A local energy with a node for a quartic potential in three dimensions

(a) A particle in three dimensions has H = −∇² + V with V = r⁴ (ħ²/2m = 1). E₀ < E₁ < … are its levels with angular momentum ℓ = 1. Bound the excited level E₁.
(b) As in (a), with ℓ = 2.
(c) As in (a), with ℓ = 3.

Bounds are rounded outwards (lower ones down, upper ones up). Gaps and percentages come from the rounded numbers as printed.

(a) Writing ψ = rYf(r), with Y a spherical harmonic, makes f a radial function in 5 dimensions, with ∇²f = f″ + 4f′/r and weight r⁴.

Let ξ = P exp(−∫W dr) have one node. States that vanish at ξ's node form a subspace of codimension one, on which Barta's argument works on each side, so E₁ ≥ inf U with U = Hξ/ξ = V + div W − W² + (2WP′ − ∇²P)/P and div W = W′ + 4W/r. W is chosen to cancel the pole, and primes mean d/dr.

Take P = r² − 4/3 and W = 15r/8. Then
  2WP′ − ∇²P = 15r²/2 − 10 = (15/2)(r² − 4/3)
  V + div W − W² = r⁴ − 225r²/64 + 75/8
  U = r⁴ − 225r²/64 + 135/8
  U − 55/4 = r⁴ − 225r²/64 + 25/8 = (r² − 225/128)² + 575/16384 ≥ 0
so E₁ ≥ 55/4 = 13.75.

Upper bound. The eigenvalues of H on any two-dimensional subspace, its Ritz values, lie above E₀ and E₁ in turn. Take φ = √r·e^(−5r²/4) and the orthogonal χ = (r² − 6/5)φ. Matrix elements are taken as (g, Hh) = ∫(g′h′ + Vgh). Averaging over the normalized φ², ⟨rⁿ⁺²⟩/⟨rⁿ⟩ = (n + 6)/5, so ⟨1/r²⟩ = 5/4, ⟨r²⟩ = 6/5, ⟨r⁴⟩ = 48/25, ⟨r⁶⟩ = 96/25 and ⟨r⁸⟩ = 1152/125. Then
  (φ, Hφ) = ⟨r⁴ + 25r²/4 − 5/2 + 1/(4r²)⟩ = 48/25 + 15/2 − 5/2 + 5/16 = 2893/400
  (φ, Hχ) = ⟨r⁶ + 101r⁴/20 − 15r² + 17/4 − 3/(10r²)⟩ = 96/25 + 1212/125 − 18 + 17/4 − 3/8 = −589/1000
  (χ, Hχ) = ⟨r⁸ + 77r⁶/20 − 1303r⁴/50 + 133r²/4 − 33/5 + 9/(25r²)⟩ = 1152/125 + 1848/125 − 31272/625 + 399/10 − 33/5 + 9/20 = 19287/2500
  ‖χ‖² = ⟨r⁴ − 12r²/5 + 36/25⟩ = 48/25 − 72/25 + 36/25 = 12/25
The Ritz values solve (E − 2893/400)(E − 6429/400) = 346921/480000, so E₀ ≤ 4661/400 − √((221/50)² + 346921/480000) < 7.16 and E₁ ≤ 4661/400 + √((221/50)² + 346921/480000) < 16.16.

So 13.75 ≤ E₁ ≤ 16.16, a gap of 27% of the spacing E₁ − E₀ (8.92). Numerically (uncertified) E₁ ≈ 16.033. On the same scale the lower bound misses it by 26%, and the upper by 1.4%.

(b) Writing ψ = r²Yf(r), with Y a spherical harmonic, makes f a radial function in 7 dimensions, with ∇²f = f″ + 6f′/r and weight r⁶.

States that vanish at ξ's node form a subspace of codimension one, on which Barta's argument works on each side, so E₁ ≥ inf U with U = Hξ/ξ = V + div W − W² + (2WP′ − ∇²P)/P and div W = W′ + 6W/r.

Take P = r² − 3/2 and W = 7r/3. Then
  2WP′ − ∇²P = 28r²/3 − 14 = (28/3)(r² − 3/2)
  V + div W − W² = r⁴ − 49r²/9 + 49/3
  U = r⁴ − 49r²/9 + 77/3
  U − 73/4 = r⁴ − 49r²/9 + 89/12 = (r² − 49/18)² + 1/162 ≥ 0
so E₁ ≥ 73/4 = 18.25.

Upper bound. Take φ = √r·e^(−5r²/4) and the orthogonal χ = (r² − 8/5)φ. Averaging over the normalized φ², ⟨rⁿ⁺²⟩/⟨rⁿ⟩ = (n + 8)/5, so ⟨1/r²⟩ = 5/6, ⟨r²⟩ = 8/5, ⟨r⁴⟩ = 16/5, ⟨r⁶⟩ = 192/25 and ⟨r⁸⟩ = 2688/125. Then
  (φ, Hφ) = ⟨r⁴ + 25r²/4 − 5/2 + 1/(4r²)⟩ = 16/5 + 10 − 5/2 + 5/24 = 1309/120
  (φ, Hχ) = ⟨r⁶ + 93r⁴/20 − 35r²/2 + 21/4 − 2/(5r²)⟩ = 192/25 + 372/25 − 28 + 21/4 − 1/3 = −157/300
  (χ, Hχ) = ⟨r⁸ + 61r⁶/20 − 1497r⁴/50 + 185r²/4 − 52/5 + 16/(25r²)⟩ = 2688/125 + 2928/125 − 11976/125 + 74 − 52/5 + 8/15 = 994/75
  ‖χ‖² = ⟨r⁴ − 16r²/5 + 64/25⟩ = 16/5 − 128/25 + 64/25 = 16/25
The Ritz values solve (E − 1309/120)(E − 497/24) = 24649/57600, so E₀ ≤ 1897/120 − √((49/10)² + 24649/57600) < 10.87 and E₁ ≤ 1897/120 + √((49/10)² + 24649/57600) < 20.76.

So 18.25 ≤ E₁ ≤ 20.76, a gap of 26% of the spacing E₁ − E₀ (9.80). Numerically (uncertified) E₁ ≈ 20.643. On the same scale the lower bound misses it by 24%, and the upper by 1.2%.

(c) Writing ψ = r³Yf(r), with Y a spherical harmonic, makes f a radial function in 9 dimensions, with ∇²f = f″ + 8f′/r and weight r⁸.

States that vanish at ξ's node form a subspace of codimension one, on which Barta's argument works on each side, so E₁ ≥ inf U with U = Hξ/ξ = V + div W − W² + (2WP′ − ∇²P)/P and div W = W′ + 8W/r.

Take P = r² − 2 and W = 9r/4. Then
  2WP′ − ∇²P = 9r² − 18 = 9(r² − 2)
  V + div W − W² = r⁴ − 81r²/16 + 81/4
  U = r⁴ − 81r²/16 + 117/4
  U − 137/6 = r⁴ − 81r²/16 + 77/12 = (r² − 81/32)² + 29/3072 ≥ 0
so E₁ ≥ 137/6 > 22.83.

Upper bound. Take φ = r e^(−3r²/2) and the orthogonal χ = (r² − 11/6)φ. Averaging over the normalized φ², ⟨rⁿ⁺²⟩/⟨rⁿ⟩ = (n + 11)/6, so ⟨1/r²⟩ = 2/3, ⟨r²⟩ = 11/6, ⟨r⁴⟩ = 143/36, ⟨r⁶⟩ = 715/72 and ⟨r⁸⟩ = 12155/432. Then
  (φ, Hφ) = ⟨r⁴ + 9r² − 6 + 1/r²⟩ = 143/36 + 33/2 − 6 + 2/3 = 545/36
  (φ, Hχ) = ⟨r⁶ + 43r⁴/6 − 57r²/2 + 14 − 11/(6r²)⟩ = 715/72 + 6149/216 − 209/4 + 14 − 11/9 = −29/27
  (χ, Hχ) = ⟨r⁸ + 16r⁶/3 − 1715r⁴/36 + 333r²/4 − 187/6 + 121/(36r²)⟩ = 12155/432 + 1430/27 − 245245/1296 + 1221/8 − 187/6 + 121/54 = 10087/648
  ‖χ‖² = ⟨r⁴ − 11r²/3 + 121/36⟩ = 143/36 − 121/18 + 121/36 = 11/18
The Ritz values solve (E − 545/36)(E − 917/36) = 1682/891, so E₀ ≤ 731/36 − √((31/6)² + 1682/891) < 14.96 and E₁ ≤ 731/36 + √((31/6)² + 1682/891) < 25.66.

So 22.83 ≤ E₁ ≤ 25.66, a gap of 27% of the spacing E₁ − E₀ (10.5). Numerically (uncertified) E₁ ≈ 25.472. On the same scale the lower bound misses it by 25%, and the upper by 1.8%.